Barta's bound for the XXZ model on a polyhedron of 16 triangles and 2 quadrilaterals

For 12 spins 1/2, H = Σ (−SᵢˣSⱼˣ − SᵢʸSⱼʸ + 2 SᵢᶻSⱼᶻ) over 28 bonds: the path 1–2–…–12, 1–6, 1–8, 1–9, 2–4, 2–5, 2–6, 3–9, 3–10, 4–10, 4–11, 5–7, 5–11, 6–8, 7–12, 8–12, 9–12, 10–12. Bound the lowest energy E with total Sᶻ = 0, and the step from E to the lowest energy with Sᶻ = 1.

Bounds are rounded outwards (lower ones down, upper ones up) unless marked “about”, and the stars' minima are rounded down. Errors and the step's range come from the printed bounds.

Every exchange element is −1/2, though the graph has odd loops, so E ≥ min Hψ/ψ for any ψ > 0 on the 924 configurations with 6 spins down. If a counts antiparallel bonds, ψ = 1 has Hψ/ψ = 14 − 1.5a. As a is at most 20 and averages 28×2×6×6/(12×11) = 168/11, −16 ≤ E ≤ −8.909.

Take ψ = tᵃ with t = 1.32. Exchanging an antiparallel bond's spins adds −½t^(the change in a) to the diagonal energy. The worst configuration at each a:
a | configurations | down spins of the worst | Hψ/ψ
20 | 8 | {2,4,7,8,9,11} | −6 − ½(2 + 4t⁻¹ + 4t⁻² + 8t⁻³ + 2t⁻⁴) ≥ −11.732
19 | 32 | {2,4,6,7,9,10} | −5 − ½(2t + 2 + 4t⁻¹ + 5t⁻² + 5t⁻³ + t⁻⁵) ≥ −11.482
18 | 88 | {1,4,5,7,9,10} | −4 − ½(6 + 12t⁻¹) ≥ −11.546
17 | 160 | {1,3,4,5,7,8} | −3 − ½(t³ + 2t² + 3t + 1 + 3t⁻¹ + 4t⁻² + 3t⁻³) ≥ −11.309
16 | 184 | {3,4,5,7,8,9} | −2 − ½(8t + 8) ≥ −11.280
15 | 160 | {1,2,3,4,7,8} | −1 − ½(2t³ + 3t² + 3t + 3 + 2t⁻¹ + t⁻² + t⁻³) ≥ −10.656
14 | 112 | {2,3,4,5,7,8} | −½(t⁴ + 6t³ + 4 + 2t⁻¹ + t⁻⁴) ≥ −11.341
13 | 64 | {1…5,7} | 1 − ½(t⁴ + 5t³ + t² + 3t + 1 + 2t⁻³) ≥ −10.054
12 | 56 | {1,2,3,4,8,9} | 2 − ½(2t⁴ + 4t³ + 4t² + 2) ≥ −10.121
11 | 32 | {1,2,3,5,6,7} | 3 − ½(2t⁵ + 2t⁴ + 2t³ + t² + 3t + t⁻¹) ≥ −9.574
10 | 24 | {2…7} | 4 − ½(4t⁵ + 2t⁴ + 4t³) ≥ −11.651
8 | 4 | {1,2,5,6,7,8} | 6 − ½(4t⁵ + 4t⁴) ≥ −8.087
So E ≥ −11.732. Raising t worsens the row a = 10, and lowering it a = 20. Numerically, those values of a hold 0.038% and 10% of the true state's weight.

For comparison, a star of d bonds with Sᶻ = m has its lowest level at −Δ/4 − ½√((d+1)²/4 + (Δ² − 1)m²) if |m| ≤ (d − 1)/2, where Δ = 2 is the zz coupling. Its polarized states, at Δd/4, lie higher. H is half the sum of the stars of 4 and 5 bonds around every site, with the minima −0.5 − ½√(2.5² + 3×1.5²) and −0.5 − ½√(3² + 3×2²), so E ≥ ½(−4×2.303 − 8×2.792) = −15.774.

The eigenvector certifies −10.90815 ≤ E ≤ −10.90814. Barta's and Rayleigh's bounds, each optimized, with parameters counted after symmetry and errors relative to that upper end:
  tᵃ (1 parameter): −11.721 (7.5%) and −10.855 (0.49%)
  a factor per bond (5 parameters): −11.509 (5.5%) and −10.863 (0.41%)
  + pairs at distance 2 (12 parameters): −11.299 (3.6%) and −10.886 (0.20%)
  + all pairs (12 parameters): −11.299 (3.6%) and −10.886 (0.20%)
Rayleigh's best t is about 1.396, and at its unrounded value Barta's bound is about −15.9.

With 5 spins down, such functions give [−10.54, −10.16]. So by them alone the step lies between −10.54 + 10.886 = 0.346 and −10.16 + 11.299 = 1.139. That sector's eigenvector certifies [−10.17151, −10.17150], and the two eigenvectors narrow the difference to [0.73663, 0.73665].